One proton and two neutrons in the 0h11/2 shell with a Gaussian force: bounds on the lowest I = 7/2, T = 1/2 level

One proton and two neutrons occupy one j = 11/2 orbit, a finite basis of 24 states. In MeV,
H = −2 n₀ − 0.86 n₁ − 0.42 n₂ − 0.45 n₃ − 0.22 n₄ − 0.37 n₅ − 0.14 n₆ − 0.41 n₇ − 0.08 n₈ − 0.56 n₉ − 0.04 n₁₀ − 1.28 n₁₁,
where n_J counts the pairs of angular momentum J = 0, …, 11 (isospin 1 for even J, 0 for odd). The pair energies come, scaled and rounded, from an attraction ∝ exp(−r²/μ²) in even partial waves, and a repulsion half as strong in odd ones, with μ = 0.5 in units of the oscillator length. Bound E, the lowest of the three levels with total spin I = 7/2 and isospin T = 1/2.

Bounds are rounded outwards (lower ones down, upper ones up), and the certificate's collected terms down. Gaps and percentages come from the printed numbers.

⟨H⟩ depends only on the mean n_J ≥ 0, so minimizing it under any conditions that every state obeys bounds E from below. There are 3·2/2 = 3 pairs, so E ≥ 3·(−2) = −6. Written as a sum over pairs, T² fixes Y = n₀ + n₂ + n₄ + n₆ + n₈ + n₁₀ at T(T + 1)/2 + 3·3·1/8 = 3/2. Likewise I² fixes X = 2 n₁ + 6 n₂ + 12 n₃ + 20 n₄ + 30 n₅ + 42 n₆ + 56 n₇ + 72 n₈ + 90 n₉ + 110 n₁₀ + 132 n₁₁ at I(I + 1) + 3·1·j(j + 1) = 63/4 + 429/4 = 123. These sum rules give −4.68, at n₀ = 3/2, n₁ = 15/26 and n₁₁ = 12/13.

The square of the rank-k multipole operator (k = 2, …, 11) can't be negative. Recoupled into pairs, it is G_k = 3 + 2 Σ R_k(J) n_J ≥ 0, with R_k(J) = −12(−1)^J{11/2 11/2 J; 11/2 11/2 k} (a 6j symbol). The isovector one (k ≥ 1) is G′_k = 9 + 2 (Σ_(J even) − 3 Σ_(J odd)) R_k(J) n_J ≥ 0. The SO(5) quasi-spin Casimir gives n₀ = [(3 − v)(27 − v)/4 + t(t + 1) − 3/4]/12 at seniority v and reduced isospin t. State counting allows (v, t) = (3, 1/2), so n₀ = 0.

Of these 22 inequalities the minimum violates four. Each step imposes the violated one that raises the bound most. Bounds come from the unrounded minima.
1. Imposing n₀ ≤ 0 gives E ≥ −2.28, at n₁ = 42/65, n₂ = 3/2 and n₁₁ ≈ 0.854. In its place, G₅ (which was −0.53) would give −4.56, G₇ (which was −0.24) would give −4.57 and G₃ (which was −0.29) would give −4.60.
Now all 22 hold. For a certificate, subtract the conditions with rounded multipliers, collect terms, and give all 3 pairs the lowest coefficient:
H ≥ H − 1.6 (−n₀) − 0.453 (Y − 3/2) + 0.00323 (X − 123)
≥ 0.282 − 0.853 n₀ − 0.854 n₁ − 0.854 n₂ − 0.412 n₃ − 0.609 n₄ − 0.274 n₅ − 0.458 n₆ − 0.230 n₇ − 0.301 n₈ − 0.270 n₉ − 0.138 n₁₀ − 0.854 n₁₁
≥ 0.282 − 3·0.854 ≥ −2.28.
Leaving out one group at a time, the linear program falls to −4.54 without seniority, and can spare the G′_k, the even-rank G_k or the odd-rank G_k.

Trial states in this sector bound E from above. One of greatest G₂, with n_J ≈ 0, 0, 0.61, 0.34, 0.78, 0.14, 0.10, 0.03, 0.01, 0.99, 0, 0, gives E ≤ −1.21. The best I = 7/2, T = 1/2 vector in 45 determinants (30 ms), with n_J ≈ 0, 0, 0.82, 0.25, 0.47, 0.17, 0.16, 0.19, 0.04, 0.89, 0, 0, gives E ≤ −1.22. The best vector's excess of 1.06 MeV over −2.28 comes from the certificate's terms (multiplier times value in the unrounded state), led by 0.584·0.891 for n₉ (49%), 0.624·0.190 for n₇ (11%), 0.245·0.472 for n₄ (11%), 0.442·0.251 for n₃ (10%) and 0.58·0.168 for n₅ (9%). The other 10% is rounding and smaller terms.

For O of the form a†a†a† (T1) or a†a†a (T2), the three-body terms of O†O + OO† ≥ 0 cancel, which leaves 61 matrix conditions on the n_J, of size ≤ 12. Step 1 satisfies them all, so they gain nothing.
conditions | E ≥ | gap | time
sum rules | −4.68 | 177% | <1 ms
linear program | −2.28 | 54% | 2 ms
+ T1 | −2.28 | 54% | 40 ms
+ T2 | −2.28 | 54% | 0.1 s
Gaps to the upper bound are shares of the 1.96 MeV spread of the pair energies. So −2.28 ≤ E ≤ −1.22 MeV.

For 3 nucleons and I = 7/2, each isospin has its own value of Y, and so its own two lower bounds and upper bound:
T | levels | linear program | + T1, T2 | E ≤
1/2 | 3 | −2.28 | −2.28 | −1.22
3/2 | 1 | −0.88 | −0.84 | −0.62
This proves that T = 1/2 lies lowest, by at least 0.38 MeV.